The best shape of cluster for the extended Hubbard model on a chain with four-rings and four sites per cell at n = 3/4

Spin-½ electrons move on an infinite one-dimensional lattice with sites A, B, C and D in each cell. Each cell's bonds, with the far end's cell offset in brackets, are of two types:
  α: A–C, B–D, A–C(1), B–D(1)
  β: C–D, C–D(1)
Coordination numbers are 2 for A and B, and 4 for C and D.

  H = Σ_bonds [−t T_ij + V n_i n_j] + Σ_sites U d_i,

with T_ij = Σ_σ (c†_iσ c_jσ + h.c.), n_i = n_i↑ + n_i↓ and d_i = n_i↑ n_i↓. Here t = 1, V = 1 and U = 12. There are n = 3/4 electrons per site, or 3 per cell, and e is the ground-state energy per site.

Which of these clusters of six sites gives the highest lower bound on e? Sites are named by position, so B1 is site B of cell 1.
  (a) A0 C1 C2 D2 C3 D3
  (b) A0 C0 C1 A2 C2 D2
  (c) A0 C0 C1 B2 D2 D3
  (d) A0 B0 C1 D1 C2 D2
  (e) A0 B0 A1 C1 D1 D2
  (f) A0 A1 C1 A2 C2 D2
  (g) A0 B0 C0 D0 B1 D1
  (h) A0 B0 C0 B1 C1 D1
  (i) A0 B0 C0 D0 C1 D1

Bounds are rounded outwards (lower ones down, upper ones up). Gaps come from the printed numbers.

Averaging a ground state over the lattice's symmetries keeps its energy and gives equivalent terms equal means. The equivalent sites are A ~ B and C ~ D. So if a cluster operator h has the same total coefficient, for each type of term, as one cell of H − μ Σ n_i, then 4e − 3μ = ⟨h⟩, which is at least the lowest level λ of h over all sectors of particle number and Sᶻ. Each bound has its own best μ, and a cluster's means refer to a mixture of the lowest states of h with the right density. A cell has four α bonds and two β bonds, so with the sites numbered as listed, equal weights are:
cluster | bonds | shape | weight of a bond (α, β) | of a site (A, C)
(a) | α 12, β 24 34 36 56 | path | 4, 1/2 | 2, 2/5
(b) | α 12 13 45, β 36 56 | path | 4/3, 1 | 1, 1/2
(c) | α 12 13 45 46, β 35 | path | 1, 2 | 1, 1/2
(d) | α 13 24, β 34 36 56 | tree | 2, 2/3 | 1, 1/2
(e) | α 14 25 34, β 45 46 | tree | 4/3, 1 | 2/3, 2/3
(f) | α 13 23 25 45, β 36 56 | 4-ring, two dangling sites | 1, 1 | 2/3, 2/3
(g) | α 13 24 26 56, β 34 36 | 4-ring, two dangling sites | 1, 1 | 2/3, 2/3
(h) | α 13 15 26 46, β 36 56 | 4-ring, two dangling sites | 1, 1 | 2/3, 2/3
(i) | α 13 15 24 26, β 34 36 56 | two 4-rings | 1, 2/3 | 1, 1/2

Upper bounds come from trial states. Uncorrelated sites, filled at random so as to minimize just the on-site terms, have energy 0.84375. A Hartree–Fock state (local spins up to 0.48, a net spin of 0.12 per site, densities that differ by up to 0.31 on equivalent sites) gives e ≤ 0.0679. Matrix-product states of bond dimension 16, 40 and 100 give e ≤ −0.0227, −0.0336 and −0.0357, the last with Sᶻ = 1/2 per cell. A gap is the distance from a lower bound to −0.0357, relative to the energy 0.84375 + 0.0357 ≈ 0.8795 gained over the uncorrelated sites.

Each bound is at its best μ. N lists the particle numbers in one optimal mixture, with uncertified probabilities.
cluster | equal weights | optimized weights | gap | N | seconds
(a) | −0.8264 | −0.5931 | 63% | 3 (0.01), 4 (0.87), 5 (0.10), 6 (0.02) | 0.8
(b) | −0.5113 | −0.4244 | 44% | 4 (0.70), 5 (0.30) | 0.5
(c) | −0.5148 | −0.4306 | 45% | 4 (0.75), 5 (0.25) | 0.3
(d) | −0.6307 | −0.4479 | 47% | 4 (0.730), 5 (0.254), 6 (0.015), others (0.001) | 2
(e) | −0.5004 | −0.2579 | 25% | 4 (0.50), 5 (0.50) | 0.5
(f) | −0.2939 | −0.2032 | 19% | 4 (0.50), 5 (0.50) | 0.4
(g) | −0.2810 | −0.2018 | 19% | 4 (0.50), 5 (0.50) | 0.7
(h) | −0.3380 | −0.1945 | 18% | 4 (0.50), 5 (0.50) | 0.4
(i) | −0.2355 | −0.1772 | 16% | 4 (0.76), 5 (0.24) | 0.4

Cluster (i) is best either way. Here a cluster with more bonds always gives the better optimized bound. Reweighting helps (e) most, by 0.2425.

The weights of (a), at μ = 3.37, round to
  h = −4 T_12 − 1.28 T_24 − 0.67 T_34 − 0.04 T_36 − 0.01 T_56 + 24 d_1 + 18.39 d_2 + 0.97 d_3 + 4.05 d_4 + 0.01 d_5 + 0.58 d_6 + 4 n_1 n_2 + 0.62 n_2 n_4 + 0.76 n_3 n_4 + 0.65 n_3 n_6 − 0.03 n_5 n_6 − 6.74 n_1 − 4.15 n_2 − 0.79 n_3 − 1.32 n_4 + 0.02 n_5 − 0.5 n_6.
With 0, 1, 2, … electrons the lowest levels are about 0.00, −9.72, −11.98, −12.485, −12.482, −12.484, −12.485, −12.09, −11.02, −8.16, −2.97, 16.54, 45.04. The proved minimum gives e ≥ [−12.4847 + 3.37 × 3]/4 ≥ −0.5937. A separate certificate, not shown, has less rounded coefficients, and its own minimum over all particle numbers gives −0.5931.

The weights of (h), at μ = 4.03, round to
  h = −1.9(T_13 + T_15)/2 − 2.1(T_26 + T_46)/2 − 2(T_36 + T_56)/2 + 14.47 d_1 + 9.53(d_2 + d_4)/2 + 11.66(d_3 + d_5)/2 + 12.34 d_6 + 3.98(n_1 n_3 + n_1 n_5)/2 + 0.02(n_2 n_6 + n_4 n_6)/2 + 2(n_3 n_6 + n_5 n_6)/2 − 5.86 n_1 − 2.2(n_2 + n_4)/2 − 5.83(n_3 + n_5)/2 − 2.23 n_6.
The levels are about 0.00, −6.46, −10.29, −11.92, −12.867, −12.869, −12.18, −8.74, −4.50, 1.13, 8.35, 22.94, 39.76. The proved minimum gives e ≥ [−12.8686 + 4.03 × 3]/4 ≥ −0.1947. A separate certificate with less rounded coefficients gives −0.1945.

For (i), at μ = 4.04, h is the sum over rows of the coefficient times the average of the operators.
operators | equal share | mean at equal shares (uncertified) | optimized coefficient, rounded
T_ij on α bonds, total −4:
  T_13, T_26 | 1/2 | 0.63 | −2.55
  T_15, T_24 | 1/2 | 0.84 | −1.45
T_ij on β bonds, total −2:
  T_34, T_56 | 2/3 | 0.68 | −1.32
  T_36 | 1/3 | 0.60 | −0.68
d_i on C and D, total 24:
  d_3, d_6 | 1/2 | 0.01 | 16.31
  d_4, d_5 | 1/2 | 0.02 | 7.69
n_i n_j on α bonds, total 4:
  n_1 n_3, n_2 n_6 | 1/2 | 0.35 | 1
  n_1 n_5, n_2 n_4 | 1/2 | 0.63 | 3
n_i n_j on β bonds, total 2:
  n_3 n_4, n_5 n_6 | 2/3 | 0.25 | 0.75
  n_3 n_6 | 1/3 | 0.14 | 1.25
n_i on C and D, total −8.08:
  n_3, n_6 | 1/2 | 0.45 | −4.41
  n_4, n_5 | 1/2 | 0.76 | −3.67
The terms that leave no choice add 24(d_1 + d_2)/2 − 8.08(n_1 + n_2)/2.
The levels are about 0.00, −5.15, −9.82, −12.28, −12.830, −12.825, −12.12, −8.23, −4.11, 4.10, 14.23, 26.74, 39.68. The proved minimum gives e ≥ [−12.8304 + 4.04 × 3]/4 = −0.1776. A separate certificate with less rounded coefficients gives −0.1772. Equal weights let ⟨n_4⟩ exceed ⟨n_3⟩ by 0.31, and the optimum brings both to about 0.62.

The gap 0.1415 of (i) splits among the terms of H by the difference of their uncertified means:
term | coefficient per site | mean in the bound | in the best trial state | part of the gap
T_ij on α bonds | −1 | 0.74734 | 0.48540 | 0.2619
T_ij on β bonds | −0.5 | 0.59943 | 0.63074 | −0.0157
d_i on A and B | 6 | 0.02109 | 0.00883 | −0.0736
d_i on C and D | 6 | 0.01661 | 0.01238 | −0.0254
n_i n_j on α bonds | 1 | 0.48596 | 0.50581 | 0.0199
n_i n_j on β bonds | 0.5 | 0.31553 | 0.26395 | −0.0258
These approximate parts add up to 0.1413.

Two shapes can share H, each adding its own λ. Pairing (i) with (a), (b), (c), (d), (e), (f), (g) or (h) gains nothing at this precision.

Result: −0.1772 ≤ e ≤ −0.0357, a gap of 16%. The lower bound comes from the separate certificate for cluster (i). The best mean-field energy found, 0.0679, is too high by 0.1036 to 0.2451.

With U and V tripled, the optimized bounds become (a) 0.9343, (b) 1.0025, (c) 0.8542, (d) 0.9947, (e) 1.0701, (f) 1.1260, (g) 1.1318, (h) 1.1378 and (i) 1.1414, so the lead is unchanged.